Certified correlations of the spin-½ XX two-leg ladder

Each cell n ∈ ℤ has spins aₙ and bₙ of length ½ (ħ = 1), and

H = Σₙ [aˣₙaˣₙ₊₁ + aʸₙaʸₙ₊₁ + bˣₙbˣₙ₊₁ + bʸₙbʸₙ₊₁ − (aˣₙbˣₙ + aʸₙbʸₙ)].

Bound the mean of O = aˣₙbˣₙ + aʸₙbʸₙ, averaged over n, in every ground state, and then other correlations.

Bounds are rounded outwards (lower ones down, upper ones up). Widths come from the printed bounds.

The spectrum of O runs from −0.5 to 0.5. A matrix-product state of bond dimension χ = 48 has energy at most U = −0.8714 per cell. A ground state of H is a trial state for H + tΣₙO, so if that operator's energy is at least L(t), then t⟨O⟩ ≥ L(t) − U.

For t = 1, that operator is the sum of the translates of

K = 0.5 (aˣ₁aˣ₂ + aʸ₁aʸ₂) + 0.5 (aˣ₂aˣ₃ + aʸ₂aʸ₃) + 0.5 (bˣ₁bˣ₂ + bʸ₁bʸ₂) + 0.5 (bˣ₂bˣ₃ + bʸ₂bʸ₃).

The sectors of K begin at −√2/2 ≈ −0.7071 for total Sᶻ = 0, −√2/2 ≈ −0.7071 for ±1, −0.354 for ±2 and 0 for ±3. So ⟨O⟩ ≥ (−0.708 + 0.8714)/1 ≥ 0.163.

For t = −2, take

K = 0.25 (aˣ₁aˣ₂ + aʸ₁aʸ₂) + 0.75 (aˣ₂aˣ₃ + aʸ₂aʸ₃) + bˣ₁bˣ₂ + bʸ₁bʸ₂ − 0.75 (aˣ₁bˣ₁ + aʸ₁bʸ₁) − 2.25 (aˣ₂bˣ₂ + aʸ₂bʸ₂).

The sectors of K begin at −1.7083 for total Sᶻ = ±½, −1.306 for ±3/2 and 0 for ±5/2. So ⟨O⟩ ≤ (−1.709 + 0.8714)/(−2) ≤ 0.419.

Averaged over translations, any state's density matrix on the consecutive sites a₁, b₁, a₂, b₂, a₃, b₃, a₄, b₄ (written a₁…b₄) has equal marginals on its first and last six spins. Minimizing the energy over all such matrices, at round values of t picked with hindsight from the optimization below, gives:

t | L(t) | ⟨O⟩
−2 | −1.676 | ≤ 0.403
−1 | −1.258 | ≤ 0.387
−0.5 | −1.072 | ≤ 0.402
0.2 | −0.8495 | ≥ 0.109
0.5 | −0.774 | ≥ 0.194
1 | −0.708 | ≥ 0.163

With t optimized for each side, and shown rounded, the interval closes as follows. Each row rests on separate certificates, which are not printed. Widths are fractions of the operator's spectral range.

best cluster tried of each length, by L(0) | L(0) | best t (lower, upper) | ⟨O⟩ | width | time
a₁…b₂ | −1.119 | 1.433, −3.36 | −0.106 to 0.455 | 56% | 0.06 s
a₁…a₃ | −0.983 | 0.939, −1.44 | 0.018 to 0.410 | 39% | 0.08 s
a₁…b₃ | −0.935 | 0.734, −1.4 | 0.188 to 0.410 | 22% | 0.1 s
a₁…a₄ | −0.908 | 0.599, −0.94 | 0.198 to 0.386 | 19% | 0.2 s
a₁…b₄ | −0.908 | 0.599, −0.94 | 0.198 to 0.386 | 19% | 0.8 s

Without any U, a₁…b₄ allows −0.5 to 0.5; with U = −0.74999 (χ = 1), 0.044 to 0.460; with U = −0.833 (χ = 2), 0.142 to 0.418; with U = −0.8661 (χ = 4), 0.190 to 0.392.

The same method bounds other means. The last two columns, from the density matrix that gives L(0) and from the trial state, are uncertified.

operator | spectral range | proved on a₁…b₄ | width | at L(0) | trial state
aˣₙaˣₙ₊₁ + aʸₙaʸₙ₊₁ | 1 | −0.337 to −0.242 | 9.5% | −0.303 | −0.282
aˣₙbˣₙ + aʸₙbʸₙ | 1 | 0.198 to 0.386 | 19% | 0.303 | 0.308
aᶻₙbᶻₙ | 0.5 | −0.144 to 0.001 | 29% | −0.071 | −0.073
bᶻₙaᶻₙ₊₁ | 0.5 | −0.065 to 0.050 | 23% | −0.008 | −0.005
bˣₙaˣₙ₊₁ + bʸₙaʸₙ₊₁ | 1 | −0.308 to −0.166 | 14% | −0.245 | −0.236
aᶻₙaᶻₙ₊₁ | 0.5 | −0.128 to −0.020 | 22% | −0.071 | −0.061
bᶻₙaᶻₙ₊₂ | 0.5 | −0.070 to 0.046 | 23% | −0.013 | −0.006
bˣₙaˣₙ₊₂ + bʸₙaʸₙ₊₂ | 1 | 0.130 to 0.301 | 17% | 0.233 | 0.199
aᶻₙaᶻₙ₊₂ | 0.5 | −0.088 to 0.074 | 32% | −0.008 | −0.004

The signs of ⟨aᶻₙbᶻₙ⟩, ⟨bᶻₙaᶻₙ₊₁⟩, ⟨bᶻₙaᶻₙ₊₂⟩ and ⟨aᶻₙaᶻₙ₊₂⟩ stay open.